Weighted clusters for a Kitaev–Heisenberg-type model on the honeycomb lattice, K = (−1, −1, −1, −1), J = 0.3

Spins 1/2 with Pauli matrices σ = (X, Y, Z) sit on the infinite honeycomb lattice. Its 2D cell has six sites (A1, A2, B1, B2, C1, C2), and A2(1,0) is A2 shifted by (1,0) cells. Each cell's nine bonds form four symmetry classes:
class 1, K₁ = −1: x-bond A1–A2(1,0); y-bond A1–A2 (making chains)
class 2, K₂ = −1: x-bonds B1–C1(1,0), B2–C2(−1,0); y-bonds B1–C1, B2–C2 (making chains)
class 3, K₃ = −1: z-bonds A1–B1, A2–B2(0,1) (making dimers)
class 4, K₄ = −1: z-bond C1–C2 (making dimers)
H = Σ K σᵞᵢσᵞⱼ + J Σ σᵢ·σⱼ counts each bond once, with J = 0.3. Here γ is the bond's own axis. Bound the ground-state energy per site, e.

Bounds are rounded outwards (lower ones down, upper ones up), and a tiny safety margin can shift even round values. Unless stated otherwise, gaps and percentages come from the printed numbers.

Let k₁, k₂, k₃, k₄ be the means of ⟨σᵞσᵞ⟩ over each class and c₁, c₂, c₃, c₄ those of ⟨σ·σ⟩ over each class. Then e = −(1/3)k₁ − (2/3)k₂ − (1/3)k₃ − (1/6)k₄ + 0.1 c₁ + 0.2 c₂ + 0.1 c₃ + 0.05 c₄. A symmetry that permutes the bonds' axes permutes X, Y and Z with them, by a rotation that includes time reversal if the permutation is odd. One bond is diagonal in Bell states, with levels 0.1, 1.3, −0.7, −0.7. Term by term, e ≥ −(3/2) × 0.7 = −1.0500.

Any state bounds e from above. These repeat a unit along the given cell vectors, perhaps with commuting or disjoint gates on top, so that interval arithmetic can evaluate them on the infinite lattice.
optimized unit | repeated by | e ≤
twelve unentangled spins | (1,0) (1,−2) | −0.65 + 10⁻⁶
twelve spins with 18 commuting gates exp(−iθSᶻSᶻ), one a bond, in local axes | (1,0) (1,−2) | −0.6889
one 14-site and one 10-site cluster | (4,0) (1,−1) | −0.6822
one 12-site cluster joined by three 4-site gates | (2,0) (1,−1) | −0.6908

For Anderson's cluster bound, spread one cell's total couplings, −2 for k₁, −4 for k₂, −2 for k₃, −1 for k₄, 0.6 for c₁, 1.2 for c₂, 0.6 for c₃ and 0.3 for c₄, over the matching terms in a cluster, to make an operator W. Averaged over its symmetry copies, ⟨W⟩ = 6e in the ground state, so e ≥ λ/6 for its lowest eigenvalue λ. The weights can be tuned, and other terms added with weights that cancel over equivalent places, since neither changes that average. These are four of 28 clusters tried with tuned weights, each the best trade-off of bound and simplicity in its size range, except IV, picked as a weaker contrast:
I, A1 with two of its three neighbours and four further sites: A1, A2, A2(1,0), B2(0,1), B2(1,1), C2(0,1), C1(0,1)
II, a class-2 bond with its four neighbours and three further sites: B1, C1(1,0), C2(1,0), A1, B1(1,0), C1, A1(1,0), A2(1,0), A2
III, a class-2 bond with its four neighbours and five further sites: B1, C1(1,0), C2(1,0), A1, B1(1,0), C1, A1(1,0), A2(1,0), C2, A2, B1(−1,0)
IV, a hexagon with three of its six neighbours and two further sites: A1, A2, A1(−1,0), B1(−1,0), C1, B1, B2(0,1), C1(1,0), C1(−1,0), C2(1,0), C2(−1,0)

The table has certified lower bounds on e, with the number of free weights in brackets. The gap is from a row's best bound to the best trial state's energy, relative to that energy's magnitude, 0.6908.
cluster | sites | bonds by class | equal weights | tuned weights | added pair terms | added four-site terms | gap | seconds
I | 7 | 2+2+2+1 | −0.7402 | none free | −0.7321 (1) | none free | 6.0% | 0.2
II | 9 | 3+3+2+1 | −0.7631 | −0.7137 (10) | −0.7033 (57) | not run | 1.8% | 4
III | 11 | 3+4+2+2 | −0.7334 | −0.7090 (14) | −0.7000 (105) | not run | 1.3% | 46
IV | 11 | 2+4+3+2 | −0.7302 | −0.7276 (4) | −0.7151 (18) | not run | 3.5% | 5
On III, tuned weights close 57% of the gap from −0.7334 and added pair terms 21%. The 9 sites of II beat the 11 of IV by 0.0118.

Number the sites of II from 1 to 9. Each row's terms share its weight evenly.
for | terms | equal weight | mean in a ground state of that W | tuned weight
k₁ | 4–8 | −2/3 | 0.229 | −0.78
k₁ | 4–9 | −2/3 | 0.939 | −0.75
k₁ | 7–8 | −2/3 | 0.866 | −0.47
k₂ | 1–2 | −4/3 | 0.201 | −1.6
k₂ | 1–6 | −4/3 | 0.947 | −1.12
k₂ | 2–5 | −4/3 | 0.809 | −1.28
k₃ | 1–4 | −1 | 0.221 | −1.75
k₃ | 5–7 | −1 | 0.398 | −0.25
k₄ | 2–3 | −1 | 0.435 | −1
c₁ | 4–8 | 0.2 | −0.510 | 0.19
c₁ | 4–9 | 0.2 | 0.915 | 0.24
c₁ | 7–8 | 0.2 | 0.809 | 0.17
c₂ | 1–2 | 0.4 | −0.514 | 0.38
c₂ | 1–6 | 0.4 | 0.926 | 0.41
c₂ | 2–5 | 0.4 | 0.675 | 0.41
c₃ | 1–4 | 0.3 | −0.505 | 0.55
c₃ | 5–7 | 0.3 | −0.202 | 0.05
c₄ | 2–3 | 0.3 | −0.083 | 0.3
Equal weights let k₂ be 0.201 on 1–2 but 0.947 on the equivalent 1–6. Tuning gives these two terms the weights −1.6 and −1.1, and both means become 0.508 in a mixture of the tuned W's lowest states. With these rounded weights, interval Cholesky factorization proves W ≥ −4.2824, so e ≥ −0.7138. The table's −0.7137 comes from a separate certificate, with the weights tuned to seven decimals.

That optimum still tells apart operators that the lattice makes equivalent. Added terms equalize the sets (a), (b) and (c) in turn, each the best of up to four tried, using eight of the 47 further free weights.
set | added terms | mean just before its turn | weight
(a) | X₂X₈ | −0.389 | 0.014
(a) | Y₂Y₈ | −0.304 | 0.084
(a) | X₆X₉ | −0.169 | −0.021
(a) | Y₆Y₉ | −0.632 | −0.077
(b) | X₄X₇ | −0.308 | 0.166
(b) | Y₄Y₇ | −0.423 | −0.016
(b) | X₈X₉ | −0.400 | −0.034
(b) | Y₈Y₉ | −0.537 | −0.116
(c) | Y₄Y₈ | −0.415 | 0.049
(c) | X₄X₉ | −0.399 | 0.025
(c) | X₇X₈ | −0.540 | −0.074
The 18 earlier weights are now −1.189, −0.624, −0.187, −1.905, −0.999, −1.096, −1.9, −0.1, −1, 0.44, 0.135, 0.025, 0.534, 0.327, 0.339, 0.612, −0.012, 0.3. With this rounding, W ≥ −4.2510, so e ≥ −0.7085, a gain of 0.0053. With unrounded weights, the three steps bring 48.6%, 34.5% and 16.9% of the gain. The table's −0.7033 comes from a separate certificate, with all 57 free weights tuned to seven decimals.

The best lower bound is the table's entry for III with added pair terms, whose certificate isn't printed. So −0.7000 ≤ e ≤ −0.6908, which is 0.0408 to 0.0500 below the unentangled state's −0.65. Diagonalizing 12 sites with periods (2,0) (1,−1) gives an uncertified −0.6935.
uncertified mean | optimum of cluster III | best trial state | difference × coefficient in e
k₁ | 0.5164 | 0.5603 | −0.0146
k₂ | 0.4988 | 0.5594 | −0.0404
k₃ | 0.3842 | 0.2003 | 0.0613
k₄ | 0.3980 | 0.2054 | 0.0321
c₁ | 0.1015 | 0.1767 | 0.0075
c₂ | 0.0616 | 0.1743 | 0.0225
c₃ | −0.1648 | −0.5553 | −0.0391
c₄ | −0.1366 | −0.5443 | −0.0204
The last column adds up to 0.0089, which differs from cluster III's gap of 0.0092 owing to rounding.

Retuning cluster III, without added terms, at other values of J gives these bounds, beside some of its uncertified means:
J | e ≥ | c₁ | c₂ | c₃ | c₄
−0.3 | −1.1706 | 0.82 | 0.85 | 0.86 | 0.80
−0.1 | −0.9304 | 0.74 | 0.76 | 0.77 | 0.72
0.1 | −0.7671 | 0.39 | 0.30 | 0.29 | 0.34
0.5 | −0.7501 | −0.33 | −0.33 | −0.34 | −0.34
0.7 | −0.9384 | −1.03 | −0.95 | −1.38 | −1.32
1.1 | −1.8129 | −1.62 | −1.56 | −1.45 | −1.30
Used as a trial state at another J, the original ground state has energy e + ((1/3)c₁ + (2/3)c₂ + (1/3)c₃ + (1/6)c₄)(J − 0.3), which can't be below that row's bound. Since e ≤ −0.6908, J = 0.5 gives (1/3)c₁ + (2/3)c₂ + (1/3)c₃ + (1/6)c₄ ≥ (−0.7501 + 0.6908)/0.2 ≥ −0.297 and J = 0.1 gives (1/3)c₁ + (2/3)c₂ + (1/3)c₃ + (1/6)c₄ ≤ (−0.7671 + 0.6908)/(−0.2) ≤ 0.382.